Bounds on the magnetization curve of the spin-1/2 Heisenberg antiferromagnet on the diamond-decorated honeycomb lattice, J = (1/3, 1)

Spins 1/2 sit on the infinite honeycomb lattice with every bond replaced by a bonded pair of sites, each joined to both its ends. Its 2D cell has eight sites (A1, A2, B1 to B6), and B3(−1,0) is B3 shifted by (−1,0) cells. Each cell's 15 bonds form two symmetry classes:
class 1, J₁ = 1/3: A1–B1, A1–B2, A1–B3(−1,0), A1–B4(−1,0), A1–B5, A1–B6, A2–B1, A2–B2, A2–B3, A2–B4, A2–B5(0,1), A2–B6(0,1) (making a connected net)
class 2, J₂ = 1: B1–B2, B3–B4, B5–B6 (making dimers)
H = Σ J Sᵢ·Sⱼ − h Σ Sᶻᵢ counts each bond once, with ħ = 1. Bound the ground-state energy per site e at every h ≥ 0, and the field h* at which all spins become polarized.

Decimal bounds and ranges are rounded outwards (lower ends down, upper ends up), and the cone's coefficient of sin²θ up. Nonzero gaps and the trial energy's size come from the rounded bounds.

Let c₁, c₂ be the mean of ⟨S·S⟩ over each class, and m that of ⟨Sᶻ⟩, which by site letter is m = (1/4)m(A) + (3/4)m(B). Then e = (1/2)c₁ + (3/8)c₂ − hm. A piece with total spin T has Tᶻ ≤ T, so any rising line under its levels, plotted against T, is an operator inequality in Tᶻ. Averaged over the piece's symmetry copies, it holds for these means in any state. S₁, S₂, … are a piece's spins as listed, and a sum of spins shares its letter with its quantum number.

The bond A1–B1 has levels −3/4, 1/4 at T = 0, 1, so c₁ ≥ max[−3/4, m(A) + m(B) − 3/4].
The bond B1–B2 likewise gives c₂ ≥ max[−3/4, 2m(B) − 3/4].
(a) On the triangle {A2, B1, B2}, T = S₁+S₂+S₃ gives S₁·S₂ + S₁·S₃ + S₂·S₃ = (1/2)T(T+1) − 9/8. Its lowest level for each T is −3/4, 3/4 at T = 1/2, 3/2, and Tᶻ averages to m(A) + 2m(B). So
  2c₁ + c₂ ≥ max[−3/4, (3/2)m(A) + 3m(B) − 3/2].

Minimizing e under these, with c₁ ≤ 1/4, c₂ ≤ 1/4, |m(A)| ≤ 1/2 and |m(B)| ≤ 1/2, gives a broken line:
h | optimal c₁, c₂ | optimal m(A), m(B) | e ≥
0 to 1 | 0, −3/4 | 1/2, 0 | −9/32 − (1/8)h
1 to 3/2 | −1/2, 1/4 | −1/2, 1/2 | −5/32 − (1/4)h
above 3/2 | 1/4, 1/4 | 1/2, 1/2 | 7/32 − (1/2)h
As e is concave in h, and its slope is at least −1/2, only the corners need proof, each by a positive combination of the inequalities:
  h = 0: e = (1/8)c₂ + (1/4)(2c₁ + c₂) ≥ −3/32 − 3/16 = −9/32
  h = 1: e = (1/8)(c₂ − 2m(B)) + (1/12)(2c₁ + c₂) + (1/12)(4c₁ + 2c₂ − 3m(A) − 6m(B)) ≥ −3/32 − 1/16 − 1/4 = −13/32
  h = 3/2: e = (1/8)(−m(B)) + (1/8)(c₂ − 2m(B)) + (1/8)(4c₁ + 2c₂ − 3m(A) − 6m(B)) ≥ −1/16 − 3/32 − 3/8 = −17/32

Trial states give upper bounds. In the cone state the spins have azimuth 0° at A1, 5° at A2, 115° at B1, 255° at B2, 115° at B3, 255° at B4, 250° at B5, 110° at B6, advancing by 5° and 5° per cell along the axes, and one polar angle θ. So e ≤ −0.1145 sin²θ + (7/32) cos²θ − (1/2)h cos θ, which is least at cos θ ≈ 0.7502 h, up to 1.
State 1 has each class-2 bond at its lowest level with T = Tᶻ = 0, and the other spins up: c₁ = 0, c₂ = −3/4 and m = 1/8, so e ≤ −9/32 − (1/8)h.
State 2 has all spins up: c₁ = 1/4, c₂ = 1/4 and m = 1/2, so e ≤ 7/32 − (1/2)h.

The pieces are added one at a time below. Gaps are relative to 0.281, the size of the trial energy at h = 0. The last column is what the inequalities allow once e is at most the trial energy, before that is rounded.
h | e ≥ from bonds | with (a) | e ≤ | gap | m over its saturated value
0 | −0.657 | −0.282 | −0.281 (state 1) | 0% (both are −9/32) | ≤ 0.25
0.25 | −0.657 | −0.313 | −0.312 (state 1) | 0% (both are −5/16) | 1/4
0.5 | −0.657 | −0.344 | −0.343 (state 1) | 0% (both are −11/32) | 1/4
0.75 | −0.657 | −0.375 | −0.375 (state 1) | 0% | 1/4
1 | −0.657 | −0.407 | −0.406 (state 1) | 0% (both are −13/32) | 0.25 to 0.50
1.25 | −0.657 | −0.469 | −0.437 (state 1) | 11% | 0.25 to 0.75

For 0 < h < 1 the lower bound meets state 1, which proves a magnetization plateau at m = 1/8, or 1/4 of saturation. Above h = 3/2 the lower bound equals the polarized state's energy, so h* ≤ 3/2. The cone is lower than that state up to h = 1.333. So 1.333 ≤ h* ≤ 1.500.